Cutting a heptagonal prism into fragments: lower bounds in the Hubbard model

The 14 sites have one orbital each, and the 21 bonds are 1–2–…–7, 8–9–…–14, 1–7, 1–8, 2–9, 3–10, 4–11, 5–12, 6–13, 7–14 and 8–14. The Hamiltonian is H = −t Σ hᵢⱼ + U Σ nᵢ↑nᵢ↓, where hᵢⱼ = Σσ (c†ᵢσ cⱼσ + h.c.) hops along a bond. Here t = −1 and U = 3, so energies are in units of |t|.

We bound E₀, the lowest energy of this finite lattice model with 15 electrons, using interacting pieces of at most six sites.

Bounds are rounded outwards (lower ones down, upper ones up), unless marked “about”. Gaps and percentages come from the printed numbers.

From above, the best determinant found gives −8.123 and a matrix-product state of bond dimension 200 gives E₀ ≤ −9.336, with a hopping energy of −17.5. For a lower bound, put xᵢ = nᵢ − 1 and qᵢ = xᵢ²/2. Since Σxᵢ = 1, the on-site terms equal 3Σqᵢ + 1.5, and any multiple μ(Σxᵢ − 1) can be subtracted. If H is cut into pieces, E₀ is at least the sum of their lowest eigenvalues, each taken over all electron numbers N and spins S (Anderson's bound).

Start with the connected triples. Each term is shared equally among those of the 42 pieces that contain it. Here μ = 0.6, which leaves a constant of 2.1. Like pieces share a row.

piece | how many | N, S | energy ≥
0.25(h₁₂ + h₂₃) + (1/3)(q₁ + q₂ + q₃) − (1/15)(x₁ + x₂ + x₃) | 42 | 3, 1/2 | −0.526

So E₀ ≥ 2.1 − 42×0.526 = −19.992. The pieces' ground states disagree: ⟨q₁⟩ is 0.132 in {1, 2, 3} but 0.198 in {1, 7, 8} (the symmetry-averaged trial state has 0.158). Moving a little of a term to the piece where it contributes the higher energy raises the sum.

The next table tunes the shares, then adds a free-electron piece that spans the whole graph (its minimum is −Σ|one-electron levels|), and then lets overlapping pieces trade terms Sᵢ·Sⱼ, xᵢxⱼ and longer hops that cancel in the sum. Each entry has its own tuned μ.

pieces | how many | sites in each | equal | tuned | free piece | trades | gap/hopping energy | seconds
bonds | 21 | 2 | −28.11 | −28.11 | −15.39 | −15.39 | 35% | 0.2
stars (a site and its neighbours) | 14 | 4 | −15.65 | −14.27 | −13.30 | −13.05 | 21% | 0.2
connected triples | 42 | 3 | −19.80 | −19.26 | −14.52 | −14.35 | 29% | 0.2
squares | 7 | 4 | −16.71 | −16.71 | −13.54 | −13.38 | 23% | 0.2
connected sets of four | 77 | 4 | −18.42 | −13.80 | −13.05 | −12.57 | 18% | 2.0
fused squares (joined in pairs where they share a bond) | 7 | 6 | −13.14 | −12.42 | −11.95 | −11.19 | 11% | 2.6
bonds with all their neighbours | 21 | 6 | −13.80 | −12.35 | −11.94 | −11.15 | 10% | 7.8

For the bonds with all their neighbours, the three steps remove 32%, 9% and 18% of the equal shares' gap. Without the free piece, the tuned bonds do worse than simply dropping U, which gives about −19.45.

Here is a whole certificate on the fused squares, with the shares from the column “trades” rounded. Here μ = 0.74, which leaves a constant of 2.24. Copies are images under the symmetries of H. A piece's slack is its mean in the symmetry-averaged trial state less its bound.

piece | copies | N, S | energy ≥ | slack
0.44(h₁₂ + h₂₃ + h₈₉ + h₉,₁₀) − 0.06(h₁₃ + h₈,₁₀) + 0.19(h₁₈ + h₃,₁₀) − 0.01(h₁₉ + h₂₈ + h₂,₁₀ + h₃₉) + 0.15(h₁,₁₀ + h₃₈) + 0.64h₂₉ + 0.27(q₁ + q₃ + q₈ + q₁₀) + 2.46(q₂ + q₉) − 0.13(x₁ + x₃ + x₈ + x₁₀) − 0.41(x₂ + x₉) − 0.03(x₁x₈ + x₃x₁₀) + 0.06x₂x₉ − 0.05(S₁·S₈ + S₃·S₁₀) + 0.1S₂·S₉ | 7 | 7, 1/2 | −1.549 | 0.217
0.12(h₁₂ + h₁₇ + h₂₃ + h₃₄ + h₄₅ + h₅₆ + h₆₇ + h₈₉ + h₈,₁₄ + h₉,₁₀ + h₁₀,₁₁ + h₁₁,₁₂ + h₁₂,₁₃ + h₁₃,₁₄) + 0.06(h₁₃ + h₁₆ + h₂₄ + h₂₇ + h₃₅ + h₄₆ + h₅₇ + h₈,₁₀ + h₈,₁₃ + h₉,₁₁ + h₉,₁₄ + h₁₀,₁₂ + h₁₁,₁₃ + h₁₂,₁₄) − 0.02(h₁₈ + h₂₉ + h₃,₁₀ + h₄,₁₁ + h₅,₁₂ + h₆,₁₃ + h₇,₁₄) + 0.02(h₁₉ + h₁,₁₄ + h₂₈ + h₂,₁₀ + h₃₉ + h₃,₁₁ + h₄,₁₀ + h₄,₁₂ + h₅,₁₁ + h₅,₁₃ + h₆,₁₂ + h₆,₁₄ + h₇₈ + h₇,₁₃) − 0.15(h₁,₁₀ + h₁,₁₃ + h₂,₁₁ + h₂,₁₄ + h₃₈ + h₃,₁₂ + h₄₉ + h₄,₁₃ + h₅,₁₀ + h₅,₁₄ + h₆₈ + h₆,₁₁ + h₇₉ + h₇,₁₂) − 0.07(x₁ + x₂ + x₃ + x₄ + x₅ + x₆ + x₇ + x₈ + x₉ + x₁₀ + x₁₁ + x₁₂ + x₁₃ + x₁₄) | 1 | free | −2.805 | 0.550

So E₀ ≥ 2.24 − 7×1.549 − 2.805 = −11.408. The slacks of all copies add up to 2.069, which is this certificate's gap up to rounding, and 73% of that lies in the piece on {1, 2, 3, 8, 9, 10} and its images. The best entry in the table of all the cuts gives −11.15 ≤ E₀ ≤ −9.336.